Ising model on the centred rectangular lattice, with J₁, J₃ and Y

The infinite centred rectangular lattice consists of the integer points (x, y) with x + y even, with metric R² = x² + 2y². Each site has a spin σ = ±1, and H = Σ J σᵢσⱼ + Σ Y σᵢσⱼσₖσₗ, counting each pair once, with couplings labelled by symmetry class. Y acts on every image of the 4-site cluster (0,0), (2,0), (1,1), (0,2) (4 per site).

class | R² | example | pairs per site
1 | 3 | (0,0) to (1,1) | 2
3 | 8 | (0,0) to (0,2) | 1

Bound the ground-state energy per site, E₀, for (J₁, J₃, Y) = (3, −1, −1) and (−3, 1, 1).

With spatial averages C = ⟨σᵢσⱼ⟩ and U = ⟨σᵢσⱼσₖσₗ⟩, the energy per site is E = 2J₁C₁ + J₃C₃ + 4YU. An inequality that holds in every state of a small cluster can be averaged over all the cluster's symmetry images. That makes it a linear constraint on these moments in any configuration, periodic or not. Below, a, b, c, … are the values on a cluster's sites, in order, and brackets give the classes of their pairs. Each step adds a constraint that the last optimum violates, and minimizes E again. The steps were picked from a wider search, with the final certificate known.

For (3, −1, −1), E = 6C₁ − C₃ − 4U. Term by term, E ≥ −11 at the moments (C₁, C₃, U) = (−1, 1, 1).
On the 4-site cluster a (0,0), b (2,0), c (1,1), d (0,2), add these lines, whose means follow the arrows:
  bc → C₁
  −ad → −C₃
  −abcd → −U
Over 2⁴ states the least sum is −1, so L₁ = 1 + C₁ − C₃ − U ≥ 0. It was −2 at the last optimum; now linear programming gives E ≥ −9 at (−1, −1, 1).
On the triangle a (0,0), b (1,1), c (0,2) [ab, bc in class 1; ac in 3], ⟨(a+b+c)²⟩ = 3 + 4C₁ + 2C₃ ≥ 1, as the sum is odd, so L₂ = 1 + 2C₁ + C₃ ≥ 0. It was −2; now E ≥ −17/3 at (−1/3, −1/3, 1).
On a (0,0), b (2,0), c (1,1), d (0,2), e (2,2), add:
  ad + be → 2C₃
  −(abcd + abce + acde + bcde) → −4U
Over 2⁵ states the least sum is −2, so L₃ = 1 + C₃ − 2U ≥ 0. It was −4/3; now E ≥ −5 at (−1/2, 0, 1/2).
The certificate is E + 5 = 3L₁ + (3/2)L₂ + (1/2)L₃, in which no term is negative. From above, a search of periodic cells suggests σ = −1 only where 3x − y ≡ 0, 2 mod 8 (4-site cell). Per cell 6 of 8 and 2 of 4 pairs are antiparallel, which matches the optimum, so E₀ = −5.
Relative to the ordering energy (a uniformly random configuration’s energy minus this one’s), 5, the gap went 120%, 80%, 13%, 0, and dropping one constraint reopens it to 120% (L₁), 40% (L₂) or 13% (L₃). For general couplings the multipliers are (J₁ − J₃ − 2Y)/2 on L₁, (3J₁ + J₃ + 2Y)/4 on L₂ and (J₃ − J₁ − 6Y)/4 on L₃. Varying J₃ alone, the proof holds for −3 ≤ J₃ ≤ 5. Below −3 the structure is beaten by σ = −1 only where x ≡ 0 mod 2 (2-site cell), with moments (−1, 1, −1).

For (−3, 1, 1), E = −6C₁ + C₃ + 4U. With L₁ to L₃, E ≥ −11 at (1, −1, −1).
On the sites of L₂, (a−b+c)² ≥ 1 gives L₄ = 1 − 2C₁ + C₃ ≥ 0. It was −2; now E ≥ −9 at (1, 1, −1).
On the sites of L₁, add:
  −bc → −C₁
  −ad → −C₃
  abcd → U
Over 2⁴ states the least sum is −1, so L₅ = 1 − C₁ − C₃ + U ≥ 0. It was −2; now E ≥ −19/3 at (1/3, −1/3, −1).
On the sites of L₃, add:
  ad + be → 2C₃
  abcd + abce + acde + bcde → 4U
Over 2⁵ states the least sum is −2, so L₆ = 1 + C₃ + 2U ≥ 0. It was −4/3; now E ≥ −5 at (1/2, 0, −1/2).
The certificate is E + 5 = 2L₄ + 2L₅ + L₆. Take σ = −1 only where x − y ≡ 0, 2 mod 8 (4-site cell). Per cell 2 of 8 and 2 of 4 pairs are antiparallel, which matches the optimum, so E₀ = −5.
Relative to the ordering energy, 5, the gap went 120%, 80%, 27%, 0, and dropping one constraint reopens it to 53% (L₄), 80% (L₅) or 27% (L₆). As C₃ = (1/4)L₄ − (1/2)L₅ + (1/4)L₆, any configuration within ε of E₀ has −(1/4)ε ≤ C₃ ≤ (1/4)ε.

The searches whose results were kept took 0.7 s.